The least kinetic energy at given moments

(a) A state of a particle in three dimensions has ⟨1/r²⟩ = 27/139, ⟨1/r⟩ = 105/278, ⟨r⟩ = 450/139 and ⟨r²⟩ = 3411/278. Bound the least possible value T of ‖∇ψ‖² for such a state, with ‖ψ‖ = 1.
(b) As in (a), with ⟨1/r²⟩ = 184/125, ⟨1/r⟩ = 116/125, ⟨r⟩ = 717/500 and ⟨r²⟩ = 627/250.

Bounds are rounded outwards (lower ones down, upper ones up). Gaps and percentages come from the rounded numbers as printed.

(a) Every real W(r) gives T ≥ ⟨div W − W²⟩, where div W = W′ + 2W/r. For W = ΣaᵢWᵢ that is a·b − a·Ma, with bᵢ = ⟨div Wᵢ⟩ and Mᵢⱼ = ⟨WᵢWⱼ⟩, and it is largest at Ma = b/2.

Take W₁ = 1:
  b₁ = ⟨2/r⟩ = 105/139
  M₁₁ = 1
The best field is W = 105/278, so T ≥ ((105/278)·(105/139))/2 = 11025/77284 > 0.1426.

Add W₂ = r:
  b₂ = 3
  M₁₂ = ⟨r⟩ = 450/139
  M₂₂ = ⟨r²⟩ = 3411/278
The best field is W = 3571r/23043 − 1905/15362, so T ≥ (−(1905/15362)·(105/139) + (3571/23043)·3)/2 > 0.1856.

Add W₃ = 1/r:
  b₃ = ⟨1/r²⟩ = 27/139
  M₁₃ = ⟨1/r⟩ = 105/278
  M₂₃ = 1
  M₃₃ = ⟨1/r²⟩ = 27/139
The best field is W = 89361r/916705 + 43359/183341 − 423237/(916705r), so T ≥ ((43359/183341)·(105/139) + (89361/916705)·3 − (423237/916705)·(27/139))/2 > 0.1907.

The given moments are those of ψ = (1 + r + 2r²)φ with φ = e^(−r), as follows from ⟨rⁿ⁺¹⟩/⟨rⁿ⟩ = (n + 3)/2 under φ². In those averages
  norm = ⟨4r⁴ + 4r³ + 5r² + 2r + 1⟩ = 90 + 30 + 15 + 3 + 1 = 139
  kinetic = ⟨4r⁴ − 12r³ + 9r²⟩ = 90 − 90 + 27 = 27
so T ≤ 27/139 < 0.1943.

So 0.1907 ≤ T ≤ 0.1943, a gap of 1.9% of the upper bound. The successive lower bounds 0.1426, 0.1856 and 0.1907 reach 73%, 95.5% and 98.1% of it.

(b) Take W₁ = 1:
  b₁ = ⟨2/r⟩ = 232/125
  M₁₁ = 1
The best field is W = 116/125, so T ≥ ((116/125)·(232/125))/2 = 13456/15625 > 0.86118.

Add W₂ = r:
  b₂ = 3
  M₁₂ = ⟨r⟩ = 717/500
  M₂₂ = ⟨r²⟩ = 627/250
The best field is W = 14104r/37637 + 14702/37637, so T ≥ ((14702/37637)·(232/125) + (14104/37637)·3)/2 > 0.92460.

Add W₃ = 1/r:
  b₃ = ⟨1/r²⟩ = 184/125
  M₁₃ = ⟨1/r⟩ = 116/125
  M₂₃ = 1
  M₃₃ = ⟨1/r²⟩ = 184/125
The best field is W = 242088r/650291 + 258344/650291 − 4371/(1300582r), so T ≥ ((258344/650291)·(232/125) + (242088/650291)·3 − (4371/1300582)·(184/125))/2 > 0.92461.

The given moments are those of ψ = (1 + r + 2r²)φ with φ = e^(−2r), as follows from ⟨rⁿ⁺¹⟩/⟨rⁿ⟩ = (n + 3)/4 under φ². In those averages
  norm = ⟨4r⁴ + 4r³ + 5r² + 2r + 1⟩ = 45/8 + 15/4 + 15/4 + 3/2 + 1 = 125/8
  kinetic = ⟨16r⁴ − 16r³ + 12r² − 4r + 1⟩ = 45/2 − 15 + 9 − 3 + 1 = 29/2
so T ≤ (29/2)/(125/8) = 116/125 = 0.928.

So 0.92461 ≤ T ≤ 0.92800, a gap of 0.37% of the upper bound. The successive lower bounds 0.86118, 0.92460 and 0.92461 reach 92.8%, 99.63% and 99.63% of it.